Stretching zero-point energy of 1,1-dibromo-1,2,2-trifluoroethane

Consider the 7 bonds of 1,1-dibromo-1,2,2-trifluoroethane (SMILES FC(F)C(F)(Br)Br), with the dihedral F–C–C–H near 180°, leaving out all other motion: 1 and 2 are C–Br (1.959 Å, a = 1.61 Å⁻¹); 3 is C–C (1.547 Å, a = 1.81 Å⁻¹); 4 and 5 are C–F (1.348 Å, a = 2.08 Å⁻¹); 6 is C–F (1.337 Å, a = 2.14 Å⁻¹); 7 is C–H (1.102 Å, a = 1.93 Å⁻¹). With Δrᵢ a bond's extension and aᵢ its Morse parameter, let xᵢ = aᵢΔrᵢ ∈ ℝ, pᵢ = −i∂/∂xᵢ and yᵢ = 1 − exp(−xᵢ). Wilson's kinetic matrix and B3LYP/def2-SVP force constants, rounded and without couplings under 0.4%, give symmetric matrices g and f. In cm⁻¹, H = p·gp + y·fy, with

p·gp = 4.2(p₁² + p₂²) + 9.2p₃² + 9.92(p₄² + p₅²) + 10.5p₆² + 67.5p₇² − 2.5p₁p₂ − 2.7(p₁p₃ + p₂p₃) − 3.2(p₁p₆ + p₂p₆) − 3.4(p₃p₄ + p₃p₅) − 3.6p₃p₆ − 3.5p₃p₇ − 3.8p₄p₅ − 3.9(p₄p₇ + p₅p₇),
y·fy = 24100(y₁² + y₂²) + 31400y₃² + 37100(y₄² + y₅²) + 34800y₆² + 35900y₇² + 6600y₁y₂ + 2700(y₁y₃ + y₂y₃) + 480(y₁y₄ + y₂y₅) + 620(y₁y₅ + y₂y₄) + 7800(y₁y₆ + y₂y₆) + 5500(y₃y₄ + y₃y₅) + 3700y₃y₆ + 520y₃y₇ + 9400y₄y₅ + 630(y₄y₆ + y₅y₆) + 2600(y₄y₇ + y₅y₇).

Bound its lowest eigenvalue E. All claims are about this model, not about experiment.

Bounds, including any figure marked "at least", are rounded outwards (lower ones down, upper ones up); within lower bounds, ε and d·η/2 are rounded up. The percentages below come from the printed numbers.

Uncoupled, each bond would be a Morse oscillator with energy √(gᵢᵢfᵢᵢ) − gᵢᵢ/4, in all 2·317.101 + 535.176 + 2·604.176 + 601.858 + 1539.804 = 4519.392. Since |2gᵢⱼpᵢpⱼ| ≤ ε(gᵢᵢpᵢ² + gⱼⱼpⱼ²) for ε = |gᵢⱼ|/√(gᵢᵢgⱼⱼ), and likewise for f, paying for the cross terms leaves the shares (0.243, 0.243, −0.047, 0.554, 0.554, 0.334, 0.777) of the gᵢᵢ and (0.658, 0.658, 0.674, 0.727, 0.727, 0.656, 0.92) of the fᵢᵢ. With a share that is negative, this way of separating the bonds gives no useful bound.

Completing a square with any vector field F(x) gives p·gp ≥ div F − F·g⁻¹F. Take F = N(y − η) for a matrix N with diagonal d, so that div F = Σdᵢ(1 − yᵢ), and put η = f⁻¹d/2. What remains is a quadratic form, and

E ≥ tr N − d·η/2 whenever f − Nᵀg⁻¹N ⪰ 0.

For N = diag(154.3, 154.3, 252.2, 473.8, 473.8, 388.6, 1437.2) that matrix has the pivots 15300, 15300, 19400, 10900, 10400, 9180, 3.66, and E ≥ 3334.2 − 17.98. The choice N = √(gf) makes the matrix vanish. Its trace is half the sum of the harmonic frequencies 433.4, 673.4, 970.4, 1165.6, 1237.7, 1239.2, 3110.6, which before their rounding is at least 4415.13. It has d = (289.19, 289.19, 510.94, 591.33, 591.33, 588.49, 1554.65) and η = (0.00384, 0.00384, 0.00617, 0.00590, 0.00590, 0.00716, 0.0212), whose unrounded values give d·η/2 ≤ 24.75.

From above, take the product of exp(−bᵢ(1 − mᵢ)xᵢ + bᵢyᵢ), with b = (75.75, 75.75, 58.42, 61.15, 61.15, 57.57, 23.06) and means ⟨y⟩ = m = (0.00433, 0.00433, 0.00652, 0.00606, 0.00606, 0.00726, 0.0212). Its energy is 2248.51 (kinetic) + 2248.74 (variances) + 25.51 (m·fm). Ritz's method multiplies it by polynomials in y. Each distance below is to the best opposite bound, 4390.38 or 4390.91, relative to the anharmonic correction 24.75.

method | bound | distance | time
N diagonal | ≥ 3316.22 | 4340% | 30 ms
N on bonds that meet (31 entries) | ≥ 4375.8 | 61% | 60 ms
N full (49 entries) | ≥ 4390.38 | 2.1% | 30 ms
degree 0 (1 function) | ≤ 4522.8 | 535% | 50 ms
degree 2 (36 functions) | ≤ 4409.9 | 79% | 70 ms
degree 4 (330 functions) | ≤ 4394.1 | 15% | 90 ms
degree 6 (1716 functions) | ≤ 4391.4 | 4.1% | 200 ms
degree 8 (6435 functions) | ≤ 4390.91 | 2.1% | 600 ms

So 4390.38 ≤ E ≤ 4390.91 for 1,1-dibromo-1,2,2-trifluoroethane, and the uncoupled value is too high by at least 120.

Forcing some entries of N to zero, and maximizing its trace again, shows what the 5 kinds of pair with the largest |NᵢⱼNⱼᵢ| are worth; the loss is the fall in the lower bound. Couplings are relative to the geometric mean of the diagonal, and the correlation of the y's is the Ritz state's.

pairs | bonds | in g | in f | correlation | loss
(1,3) (2,3) | C–Br, C–C | −0.217 | 0.049 | −0.141 | 140
(1,2) | C–Br, C–Br | −0.298 | 0.137 | −0.243 | 83
(3,6) | C–C, C–F | −0.183 | 0.056 | −0.117 | 79
(3,4) (3,5) | C–C, C–F | −0.178 | 0.081 | −0.129 | 92
(3,7) | C–C, C–H | −0.070 | 0.008 | −0.032 | 37

For other masses, recalculate the full N, and the Ritz value at degree 8 with b and m adapted to the new g. A deuteron on bond 7 makes g₇₇ = 36.37 and 3979.52 ≤ E ≤ 3980.08.

Gaps and ratios use the printed bounds unless stated. Intermediate decimals and uncertified values are each rounded from full precision. The final lower bound is that of the full N, kept to eight decimals.